Ground state of a quantum graph with one independent loop and eight Dirichlet ends

The wires are AB, AC, CD, CE, CF, DE, FG, GH, GJ, HI, HK, JL, JM, AO, BO, BO, DO, EO, FO, IO, IO of length 1. On each, the Hamiltonian is −d²/dx². At an end marked O, ψ = 0. At the vertices A to M, ψ is continuous and its outgoing slopes add up to zero. Bound the lowest level λ₁.

Bounds are rounded outwards (lower ones down, upper ones up), and the tabulated energies are rounded up. Gaps come from the printed bounds.

The total length is 21, and cutting GJ, HK, JL or JM would isolate a part from O, so rearrangement onto an interval with one free end gives λ₁ ≥ π²/1764 ≥ 0.00559.

The torsion function w solves −w″ = 1. Its vertex values, named after the vertices, obey Σ(own − neighbour's)/ℓ = Σℓ/2, summed over a vertex's wires, of lengths ℓ:

6A − 2B − 2C = 3
−2A + 6B = 3
−A + 4C − D − E − F = 2
−2C + 6D − 2E = 3
−2C − 2D + 6E = 3
−2C + 6F − 2G = 3
−2F + 6G − 2H − 2J = 3
−2G + 6H − 2I − 2K = 3
−2H + 6I = 3
−2G + 6J − 2L − 2M = 3
−2H + 2K = 1
−2J + 2L = 1
−2J + 2M = 1

So (A, B, C, D, E, F, G, H, I, J, K, L, M) = (264, 158, 424, 317, 317, 518, 920, 762, 324, 1270, 832, 1340, 1340)/140.

wire | ℓ | w, with x from the first end | maximum | ∫w | ∫w²
AB | 1 | 66/35 − 9x/35 − x²/2 | 66/35 at A | 1.590 | 2.579
AC | 1 | 66/35 + 23x/14 − x²/2 | 106/35 at C | 2.540 | 6.564
CD | 1 | 106/35 − 37x/140 − x²/2 | 106/35 at C | 2.730 | 7.502
CE | 1 | 106/35 − 37x/140 − x²/2 | 106/35 at C | 2.730 | 7.502
CF | 1 | 106/35 + 41x/35 − x²/2 | 37/10 at F | 3.448 | 11.925
DE | 1 | 317/140 + x/2 − x²/2 | 2.389 at x = 1/2 | 2.348 | 5.513
FG | 1 | 37/10 + 118x/35 − x²/2 | 46/7 at G | 5.219 | 27.927
GH | 1 | 46/7 − 22x/35 − x²/2 | 46/7 at G | 6.090 | 37.201
GJ | 1 | 46/7 + 3x − x²/2 | 127/14 at J | 166/21 | 63.007
HI | 1 | 381/70 − 92x/35 − x²/2 | 5.443 at H | 3.962 | 16.514
HK | 1 | 381/70 + x − x²/2 | 208/35 at K | 5.776 | 33.387
JL | 1 | 127/14 + x − x²/2 | 67/7 at L | 395/42 | 88.472
JM | 1 | 127/14 + x − x²/2 | 67/7 at M | 395/42 | 88.472
AO | 1 | 66/35 − 97x/70 − x²/2 | 66/35 at A | 1.026 | 1.351
BO | 1 | 79/70 − 22x/35 − x²/2 | 1.129 at B | 0.648 | 0.527
BO | 1 | 79/70 − 22x/35 − x²/2 | 1.129 at B | 0.648 | 0.527
DO | 1 | 317/140 − 247x/140 − x²/2 | 2.264 at D | 1.215 | 1.906
EO | 1 | 317/140 − 247x/140 − x²/2 | 2.264 at E | 1.215 | 1.906
FO | 1 | 37/10 − 16x/5 − x²/2 | 37/10 at F | 29/15 | 4.880
IO | 1 | 81/35 − 127x/70 − x²/2 | 81/35 at I | 1.240 | 1.986
IO | 1 | 81/35 − 127x/70 − x²/2 | 81/35 at I | 1.240 | 1.986

For a positive function, the least value of −w″/w is a lower bound (Barta), so λ₁ ≥ 1/max w ≥ 0.1044. As a trial state, w gives λ₁ ≤ ∫w/∫w² ≈ 72.31/411.6, at most 0.1757.

Grounding one more vertex (ψ = 0 there) gives a lowest level of at most λ₂. The new torsion function peaks at 383/41 for A, 9.519 for B, 69/8 for C, 9.241 for D, 9.241 for E, 97/14 for F, 3 for G, 6.208 for H, 350/41 for I, 3.246 for J, 7.779 for K, 4.051 for L and 4.051 for M. With G grounded it has A = 84/55, B = 111/110, C = 114/55, D = 393/220, E = 393/220, F = 131/110, H = 3/2, I = 1, J = 5/2, K = 2, L = 3, M = 3 and peaks at L and at M, so Barta gives λ₂ ≥ 0.333.

With more digits, the energy of w is 72.3143/411.634 ≈ 0.175676, and its variance is 21/411.634 − 0.175676² ≈ 0.020154. Temple's bound is 0.175676 − 0.020154/(0.333 − 0.175676), so λ₁ ≥ 0.0475, no better than Barta's 0.1044. Each further step solves −v″ = w and replaces w by v. The table gives its energy and variance, and Temple's bound both with λ₂ ≥ 0.333 and with λ₂ ≥ 0.562, which an exact count of levels proves.

step | upper | variance | lower, with 0.333 | with 0.562 | smaller gap/upper | time so far
1 | 0.1757 | 0.020154 | 0.0475 | 0.1235 | 30% | 1 ms
2 | 0.14973 | 0.000770 | 0.1455 | 0.1478 | 1.3% | 5 ms
3 | 0.14808 | 5.0×10⁻⁵ | 0.14780 | 0.14795 | 0.088% | 9 ms
4 | 0.14796794 | 3.33×10⁻⁶ | 0.1479499 | 0.1479598 | 0.0055% | 10 ms